The one-dimensional soft-Coulomb model of H–He–H

Four electrons on a continuous line repel by w(r) = 1/√(r² + 0.25), in atomic units. Fixed nuclei of charges 1, 2 and 1 at x = −2.5, 0 and 2.5 attract each with v(x) = −1/√((x + 2.5)² + 0.25) − 2/√(x² + 0.25) − 1/√((x − 2.5)² + 0.25). E is the lowest triplet. Nuclear repulsion is not included.

Bounds, including those on v, orbital energies and Onsager's cost, are rounded outwards (lower ones down, upper ones up). Gaps and the percentage recovered come from the printed numbers.

Cutting the line at ±9 with Neumann conditions can only lower E, and v ≥ −0.463 outside. With one, two, three or four electrons out there, their repulsion dropped and the rest bounded as below, the energy is at least −7.176 − 0.463 = −7.639, −5.782 − 2 × 0.463 = −6.708, −3.509 − 3 × 0.463 = −4.898 or −4 × 0.463 = −1.852. So a lower bound for |x| < 9 holds on the whole line, up to −7.639.

At the nuclei, v(0) = −1/√6.5 − 4 − 1/√6.5 = −4.784 and v(2.5) = −1/√25.25 − 2/√6.5 − 2 = −2.983. Inside the cuts, orbitals 1 to 6 have energies of at least −3.509, −2.363, −2.165, −1.571, −1.042, −0.768. Dropping w gives E ≥ −2 × 3.509 − 2.363 − 2.165 = −11.546.

Onsager: w is positive definite, so the four electrons with countercharges 0.8, 1.4 and 0.8 at −2.5, 0 and 2.5 have energy ≥ 0, self-terms included. In place of their repulsion, v becomes −0.2/√((x + 2.5)² + 0.25) − 0.6/√(x² + 0.25) − 0.2/√((x − 2.5)² + 0.25), at a cost of ½(4 + 0.8² + 1.4² + 0.8²)w(0) + 2.24w(2.5) + 0.64w(5) ≤ 8.246. The new levels inside the cuts give E ≥ −2 × 0.816 − 0.413 − 0.262 − 8.246 = −10.553, recovering 29% of w's effect (about 3.45).

A preliminary trial state gives E ≤ −8.07. Bazley's inequality w ≥ P[P(w + c)⁻¹P]⁻¹P − c holds for any projection P and shift c > 0. If P keeps the orbital products with energy under the cutoff −8.07 + 6c, all others stay at or above −8.07, and a finite matrix gives the bound. Projected singly, the pairs in the orbitals (1,1,2,3), even or odd under exchange, would trade means for harmonic means:
pair | number | ⟨w⟩ | 1/⟨1/(w + 0.02)⟩ − 0.02
(1,1) even | 1 | 1.344 | 1.138
(1,2) odd | 1.5 | 0.656 − 0.094 ≈ 0.562 | 0.472
(1,2) even | 0.5 | 0.656 + 0.094 ≈ 0.750 | 0.552
(1,3) odd | 1.5 | 0.515 − 0.042 ≈ 0.473 | 0.416
(1,3) even | 0.5 | 0.515 + 0.042 ≈ 0.557 | 0.427
(2,3) odd | 1 | 0.698 − 0.394 ≈ 0.304 | 0.252
First order is about −11.546 + 1.344 + 1.5 × 0.562 + 0.5 × 0.750 + 1.5 × 0.473 + 0.5 × 0.557 + 0.304 ≈ −7.692. The cutoff −7.95 keeps 100 triplets and gives −8.196. The best trial state's main configurations in the first eight orbitals have these uncertified weights.
orbitals | energy | in that matrix's lowest state | in the best trial state
(1,1,2,3) | −2 × 3.509 − 2.363 − 2.165 = −11.546 | 0.7463 | 0.7277
(1,1,3,4) | −2 × 3.509 − 2.165 − 1.571 = −10.754 | 0.1819 | 0.1833
(1,1,2,5) | −2 × 3.509 − 2.363 − 1.042 = −10.423 | 0.0501 | 0.0535
(1,1,4,5) | −2 × 3.509 − 1.571 − 1.042 = −9.631 | 0.0092 | 0.0104
(1,2,3,5) | −3.509 − 2.363 − 2.165 − 1.042 = −9.079 | 0.0031 | 0.0056
(1,2,3,3) | −3.509 − 2.363 − 2 × 2.165 = −10.202 | 0.0019 | 0.0041
(1,1,3,6) | −2 × 3.509 − 2.165 − 0.768 = −9.951 | 0.0028 | 0.0029
all others | – | 0.0047 | 0.0125

Rayleigh–Ritz with walls at ±9 gives upper bounds, and gaps are relative to w's effect, 3.45.
c | cutoff | Neumann states | lower | upper | gap | time
0.02 | −7.95 | 100 | −8.20 | −8.07 | 3.8% | 70 ms
0.2 | −6.87 | 252 | −8.149 | −8.085 | 1.9% | 0.12 s
0.5 | −5.07 | 888 | −8.121 | −8.093 | 0.81% | 0.62 s
With fewer states, Neumann cuts at ±4 give −8.272 inside but only −8.517 outside, and walls there give −7.899. Neumann cuts at ±6 give −8.136 inside and −7.904 outside, and walls there give −8.087. Altogether −8.121 ≤ E ≤ −8.093.

Moving the three nuclei gives:
spacings | nuclear repulsion | that plus E
1.5, 1.5 | 4w(1.5) + w(3) = 2.8586 | [−6.186, −6.133]
2, 2 | 4w(2) + w(4) = 2.1884 | [−6.309, −6.261]
2.5, 2.5 | 4w(2.5) + w(5) = 1.7679 | [−6.354, −6.325]
3, 3 | 4w(3) + w(6) = 1.4813 | [−6.399, −6.352]
4, 4 | 4w(4) + w(8) = 1.1170 | [−6.424, −6.375]